Order of two Bloch levels at A in a tetragonal lattice with space group P4/nmm

A particle in the infinite continuum has H = −∇² + V, with

V = 0.3 C₁ − 0.1 C₂
C₁ = cos z
C₂ = sin x sin 2z + sin y sin 2z

The coordinates are the phases bᵢ·r of the cell's reciprocal basis, so ∇² = ∂x² + ∂y² + 0.25∂z², with energies in units of ħ²b₁²/2m. Reciprocal vectors G = (h, j, l) have integer entries, and |G|² = h² + j² + 0.25l².

At Bloch vector k = (1/2, 1/2, 1/2), sector A is even under (x, y, z) → (y + π, x + π, −z), and odd under (−x + π, y, z). Sector B is odd under (−x + π, y, z) and (y + π, −x, −z). Bound their lowest levels, E_A and E_B, and Δ = E_B − E_A.

Bounds are rounded outwards (lower ones down, upper ones up), and each term in a sum's upper bound is rounded up. Percentages, and bounds on Δ for this V, come from the printed numbers.

Term by term V ≥ −(0.3×1 + 0.1×2) = −0.5, and subdividing the cell proves V ≥ v = −0.435.

Sector A has symmetrized waves of kinetic energy 0.5625, 1.0625, 2.0625, …, of which four are needed.

function | kinetic energy t | mean square
f₁ = cos(x/2 + y/2) sin(z/2) − sin(x/2 − y/2) sin(z/2) | 0.5625 | 1/2
f₂ = cos(x/2 + y/2) sin(3z/2) − sin(x/2 − y/2) sin(3z/2) | 1.0625 | 1/2
f₃ = [sin(3x/2 + y/2) + cos(3x/2 − y/2) + sin(x/2 + 3y/2) − cos(x/2 − 3y/2)] cos(3z/2) | 3.0625 | 1
f₄ = [sin(3x/2 + y/2) + cos(3x/2 − y/2) + sin(x/2 + 3y/2) − cos(x/2 − 3y/2)] cos(5z/2) | 4.0625 | 1

C₁f₁ = −(1/2) f₁ + (1/2) f₂
C₂f₁ = (1/4) f₃ − (1/4) f₄
Vf₁ = −0.15 f₁ + 0.15 f₂ − 0.025 f₃ + 0.025 f₄

So f₁ has energy θ = 0.5625 − 0.15 = 0.4125, and squared couplings (after normalization) w₂ = 0.15² = 0.0225, w₃ = 0.025²×2 = 0.00125 and w₄ = 0.025²×2 = 0.00125. W = V − v is nonnegative with mean 0.285 in f₁, so Cauchy–Schwarz gives W ≥ |Wf₁⟩⟨Wf₁|/⟨f₁, Wf₁⟩ (Aronszajn). This rank-one term lifts the lowest level of −∇² + v from 0.1275 to at least E, for any E between that and the next level, 0.6275, at which Σ w/(t + v − E) ≤ 0.285²/(E − 0.1275) − 0.285. At E = 0.348 the left side is 0.0225/0.2795 + 0.00125/2.2795 + 0.00125/3.2795 ≤ 0.0806 + 0.0006 + 0.0004 = 0.0816 and the right is at least 0.0833, so E_A ≥ 0.348. V averages 0 in f₂, so f₁ + u f₂ has energy (0.4125 + 0.3 u + 1.0625 u²)/(1 + u²), and u = −0.22 gives E_A ≤ 0.380.

Sector B starts at t = 0.5625, 1.0625, 2.0625, …, of which four are needed.

function | t | mean square
g₁ = cos(x/2 + y/2) cos(z/2) − sin(x/2 − y/2) cos(z/2) | 0.5625 | 1/2
g₂ = cos(x/2 + y/2) cos(3z/2) − sin(x/2 − y/2) cos(3z/2) | 1.0625 | 1/2
g₃ = [sin(3x/2 + y/2) + cos(3x/2 − y/2) + sin(x/2 + 3y/2) − cos(x/2 − 3y/2)] sin(3z/2) | 3.0625 | 1
g₄ = [sin(3x/2 + y/2) + cos(3x/2 − y/2) + sin(x/2 + 3y/2) − cos(x/2 − 3y/2)] sin(5z/2) | 4.0625 | 1

C₁g₁ = (1/2) g₁ + (1/2) g₂
C₂g₁ = (1/4) g₃ + (1/4) g₄
Vg₁ = 0.15 g₁ + 0.15 g₂ − 0.025 g₃ − 0.025 g₄

Here θ = 0.5625 + 0.15 = 0.7125, and w₂ = 0.15² = 0.0225, w₃ = 0.025²×2 = 0.00125 and w₄ = 0.025²×2 = 0.00125. Now W has mean 0.585, and E = 0.53 lies between 0.1275 and 0.6275. The sum is 0.0225/0.0975 + 0.00125/2.0975 + 0.00125/3.0975 ≤ 0.231 + 0.001 + 0.001 = 0.233, against 0.585²/0.4025 − 0.585 ≥ 0.265, so E_B ≥ 0.53. V averages 0 in g₂, so g₁ + u g₂ has energy (0.7125 + 0.3 u + 1.0625 u²)/(1 + u²), and u = −0.37 gives E_B ≤ 0.66.

So far 0.15 ≤ Δ ≤ 0.312, which already puts A lower. Now let P project on a sector's n functions of least kinetic energy, listed above or not. Ritz's upper bound ignores the rest. Schur's lower bound keeps the couplings to them, but lowers V to −0.435 among them. Aronszajn's lowers W = V + 0.435 ≥ 0 to WP(PWP)⁻¹PW, and also bounds the second level, which Temple's inequality needs.

sector | n | Ritz (upper) | Schur | Aronszajn | Temple | (upper − best lower)/splitting | time
A | 1 | 0.413 | 0.334 | 0.348 | 0.342 | 24% | 5 ms
A | 3 | 0.37893 | 0.37798 | 0.37799 | 0.37532 | 0.34% | 5 ms
A | 7 | 0.37846 | 0.37802 | 0.37803 | 0.37643 | 0.16% | 5 ms
A | 16 | 0.37807035 | 0.37807006 | 0.37807006 | 0.37806760 | 0.00011% | 6 ms
B | 1 | 0.72 | 0.51 | 0.53 | 0.51 | 69% | 4 ms
B | 3 | 0.6551 | 0.6539 | 0.6539 | 0.6492 | 0.43% | 4 ms
B | 7 | 0.65443 | 0.65405 | 0.65406 | 0.65181 | 0.13% | 5 ms
B | 16 | 0.65409375 | 0.65409308 | 0.65409309 | 0.65408400 | 0.00024% | 6 ms

Hence 0.27602274 ≤ Δ ≤ 0.27602369, and A is lower. Among all the levels at this k (uncertified), E_A is shared by bands 3 and 4 and E_B is shared by bands 7 and 8.

First-order perturbation theory gives Δ = 0.3. Second order gives 0.4125 − 0.0225/0.5 − 0.00125/2.5 − 0.00125/3.5 ≈ 0.36664 for A, which is provably too low, by about 4.1% of |Δ|. For B it gives 0.7125 − 0.0225/0.5 − 0.00125/2.5 − 0.00125/3.5 ≈ 0.66664, which is provably too high, by about 4.5% of |Δ|.

With λV in place of V, second order predicts Δ ≈ 0.3 λ.

λ | predicted | certified Δ
−1 | −0.300 | [−0.277, −0.276]
0.25 | 0.0750 | [0.0745, 0.0746]
0.5 | 0.150 | [0.146, 0.147]
1 | 0.300 | [0.276, 0.277]
2 | 0.600 | [0.464, 0.465]
4 | 1.20 | [0.690, 0.691]